Hydrogen in a spherical cavity with a harmonic potential: hypervirial bounds

In atomic units, H = −½∇² − 1/r + 0.005r² acts in the 3D continuum region r < 6, with ψ = 0 at r = 6. Use moments of the density to locate E, the second level with ℓ = 2, and its force on the wall at r = R = 6, meaning −∂E/∂R at fixed potential. Levels are counted within that sector.

Bounds, including intermediate ones, are rounded outwards (lower ones down, upper ones up). Gaps come from the printed numbers.

With r = 6x and e = 72E, u = r × (radial function) obeys −u″ + Qu = eu, where Q = 6/x² − 12/x + (324/25)x². Let ∫u² dx = 1 and w = u′(1)². For g(0) = 0, the commutator with g∂ + ∂g gives ⟨Dg⟩ = g(1)w, where Dg = ½g‴ + 2(e − Q)g′ − Q′g. So
  g = x: w = 2e + 12⟨1/x⟩ − (1296/25)⟨x²⟩
  g = x²: w = 4e⟨x⟩ − 12⟨1/x⟩ + 36 − (1944/25)⟨x³⟩
  g = x³: w = 6e⟨x²⟩ − 21 + 60⟨x⟩ − (2592/25)⟨x⁴⟩
  g = x⁴: w = 8e⟨x³⟩ − 24⟨x⟩ + 84⟨x²⟩ − (648/5)⟨x⁵⟩
  g = x⁵: w = 10e⟨x⁴⟩ − 18⟨x²⟩ + 108⟨x³⟩ − (3888/25)⟨x⁶⟩
  g = x⁶: w = 12e⟨x⁵⟩ + 132⟨x⁴⟩ − (4536/25)⟨x⁷⟩
  g = x⁷: w = 14e⟨x⁶⟩ + 33⟨x⁴⟩ + 156⟨x⁵⟩ − (5184/25)⟨x⁸⟩
  g = x⁸: w = 16e⟨x⁷⟩ + 84⟨x⁵⟩ + 180⟨x⁶⟩ − (5832/25)⟨x⁹⟩
If Dg > 0 inside and g(1) ≤ 0, the two sides have opposite signs, so no level has that e. Dg is linear in e, so checking two energies excludes all between. The windows below are placed knowing the levels, from local-energy bounds.

g = x − 16x² + 181x³ − 1020x⁴ + 2679x⁵ − 3487x⁶ + 2201x⁷ − 539x⁸ has g(1) = 0 and
  x·Dg = e(2x − 64x² + 1086x³ − 8160x⁴ + 26790x⁵ − 41844x⁶ + 30814x⁷ − 8624x⁸) + 204 − 4377x + 35340x² − (3348846/25)x³ + (7264404/25)x⁴ − (10160427/25)x⁵ + 430272x⁶ − (12841452/25)x⁷ + (15817032/25)x⁸ − (11409984/25)x⁹ + (3143448/25)x¹⁰.
At e = 31 that is 204 − 4315x + 33356x² − (2507196/25)x³ + (940404/25)x⁴ + (10601823/25)x⁵ − 866892x⁶ + (11039398/25)x⁷ + (9133432/25)x⁸ − (11409984/25)x⁹ + (3143448/25)x¹⁰, which stays above 0.28 on 0 < x < 1, coming closest near x = 0.75.
At e = 35 that is 204 − 4307x + 33100x² − (2398596/25)x³ + (124404/25)x⁴ + (13280823/25)x⁵ − 1034268x⁶ + (14120798/25)x⁷ + (8271032/25)x⁸ − (11409984/25)x⁹ + (3143448/25)x¹⁰, which stays above 3.3 on 0 < x < 1, coming closest near x = 0.40.
This excludes 31 ≤ e ≤ 35.

g = 4x − 72x² + 581x³ − 2567x⁴ + 6537x⁵ − 9796x⁶ + 8520x⁷ − 3980x⁸ + 773x⁹ has g(1) = 0 and
  x·Dg = e(8x − 288x² + 3486x³ − 20536x⁴ + 65370x⁵ − 117552x⁶ + 119280x⁷ − 63680x⁸ + 13914x⁹) + 912 − 14793x + 96468x² − (8337534/25)x³ + (17789868/25)x⁴ − (26803752/25)x⁵ + (6637416/5)x⁶ − (40311156/25)x⁷ + (48376956/25)x⁸ − (8833536/5)x⁹ + (4642272/5)x¹⁰ − (1001808/5)x¹¹.
At e = 43 that is 912 − 14449x + 84084x² − (4590084/25)x³ − (4286332/25)x⁴ + (43468998/25)x⁵ − (18636264/5)x⁶ + (87914844/25)x⁷ − (20079044/25)x⁸ − (5842026/5)x⁹ + (4642272/5)x¹⁰ − (1001808/5)x¹¹, which stays above 1.3 on 0 < x < 1, coming closest near x = 0.44.
At e = 49 that is 912 − 14401x + 82356x² − (4067184/25)x³ − (7366732/25)x⁴ + (53274498/25)x⁵ − (22162824/5)x⁶ + (105806844/25)x⁷ − (29631044/25)x⁸ − (5424606/5)x⁹ + (4642272/5)x¹⁰ − (1001808/5)x¹¹, which stays above 0.42 on 0 < x < 1, coming closest near x = 0.40.
This excludes 43 ≤ e ≤ 49.

Local-energy bounds show that the second level is the only one between e = 49 and 95, with the next Δ ≈ 65.7 higher. For each degree of g, linear programs extend chains of excluded windows inwards from those two values until the steps become small, each aimed part of the way to the known level and checked exactly. On what is left, any g with g(1) = 1 puts w between the extremes of Dg.
degree | new windows | e ≥ | e ≤ | gap/Δ | w ≥ | w ≤ | seconds
4 | 0 | 49 | 95 | 0.70 | – | – | 0.05
6 | 0 | 49 | 95 | 0.70 | – | – | 0.07
8 | 0 | 49 | 95 | 0.70 | – | – | 0.09
10 | 3 | 56 | 95 | 0.59 | – | – | 0.2
12 | 13 | 60.9 | 65.6 | 0.072 | 127.9 | 137.4 | 0.6
14 | 13 | 62.30 | 62.94 | 0.0097 | 130.8 | 132.2 | 0.7
16 | 15 | 62.518 | 62.587 | 0.0011 | 131.27 | 131.42 | 1
The best of these give 0.86830 ≤ E ≤ 0.86927, and the force w/(2R³) = w/432 lies between 0.30386 and 0.30422.

The eigenfunction has e ≈ 62.56, ⟨1/x⟩ ≈ 2.1300, ⟨x⟩ ≈ 0.56712 and ⟨x²⟩ ≈ 0.37260 (uncertified), so the first relation reads w ≈ 125.12 + 25.56 − 19.32 ≈ 131.